Casimir inequalities for the spin-(½, 3/2, 1) Heisenberg period-three chain

Each cell n ∈ ℤ has spins aₙ, bₙ and cₙ of lengths ½, 3/2 and 1 (ħ = 1), and

H = Σₙ [2 aₙ·bₙ + 3 bₙ·cₙ − 4 cₙ·aₙ₊₁].

Bound the ground-state energy per cell, e, in exact rationals by adding angular momenta.

Bounds and percentage ranges are rounded outwards (lower ends down, upper ends up). The gap and percentages come from the printed bounds.

Averaged over n, let x = ⟨aₙ·bₙ⟩, y = ⟨bₙ·cₙ⟩ and z = ⟨cₙ·aₙ₊₁⟩, so that e = 2x + 3y − 4z. A block here is two groups of spins, with one coupling inside each and one between them. The pairs in a group of total length A add up to [A(A + 1) − Σs(s + 1)]/2, and groups of lengths A ≥ B have a scalar product in [−B(A + 1), AB]. A block's lowest level is a linear inequality on the means, and a linear program combines these.

Single bonds give x ≥ −5/4, y ≥ −5/2 and z ≤ 1/2, so e ≥ −5/2 − 15/2 − 2 = −12. Such blocks of three, four, five or six gain nothing in x, y and z alone.

All two-group blocks of up to six among seven consecutive spins (ordered a₁, b₁, c₁, a₂, …), with 18 unknowns, stay at −12.

From above, take products of blocks in which two groups at full length are coupled to their least total spin. The projection theorem gives the moments, and a bond between blocks has their product. Periods of 1, 2 and 3 cells were searched.
- Single spins, repeated every cell: point a₁, c₁ up and b₁ down. Then x = −3/4, y = −3/2 and z = 1/2, so e ≤ −8.
- Pairs, repeated every cell: couple b₁ with c₁ to total spin ½, pointing down, so that ⟨b₁·c₁⟩ = −5/2, ⟨bᶻ₁⟩ = −5/6 and ⟨cᶻ₁⟩ = 1/3; point a₁ up. Then x = −5/12, y = −5/2 and z = 1/6, so e ≤ −9.
- Up to five spins, repeated every cell: couple a₁ + c₁ (spin 3/2) with b₁ to a singlet, so that ⟨a₁·b₁⟩ = −5/4 and ⟨b₁·c₁⟩ = −5/2. Then x = −5/4, y = −5/2 and z = 0, so e ≤ −10.

Numerically, locally translation-invariant density matrices on 8 spins certify e ≥ −10.923 (1 s for the best cluster tried), and a matrix-product state of bond dimension 32 certifies e ≤ −10.874 (0.7 s). The gap between the rational bounds −12 and −10 is 2.00, about 18% of |e| ≈ 10.874. By the numerical bounds, the rational lower bound's own error is 53 to 57% of that gap.

The matrix-product state has x = −1.106, y = −2.409 and z = 0.359 (uncertified). Its excess over −12 is the sum of each inequality's slack times its multiplier:

inequality | slack | multiplier | product
x ≥ −5/4 | 0.144 | 2 | 0.288
y ≥ −5/2 | 0.091 | 3 | 0.273
z ≤ 1/2 | 0.141 | 4 | 0.564

These products, from the rounded means, add up to 1.125.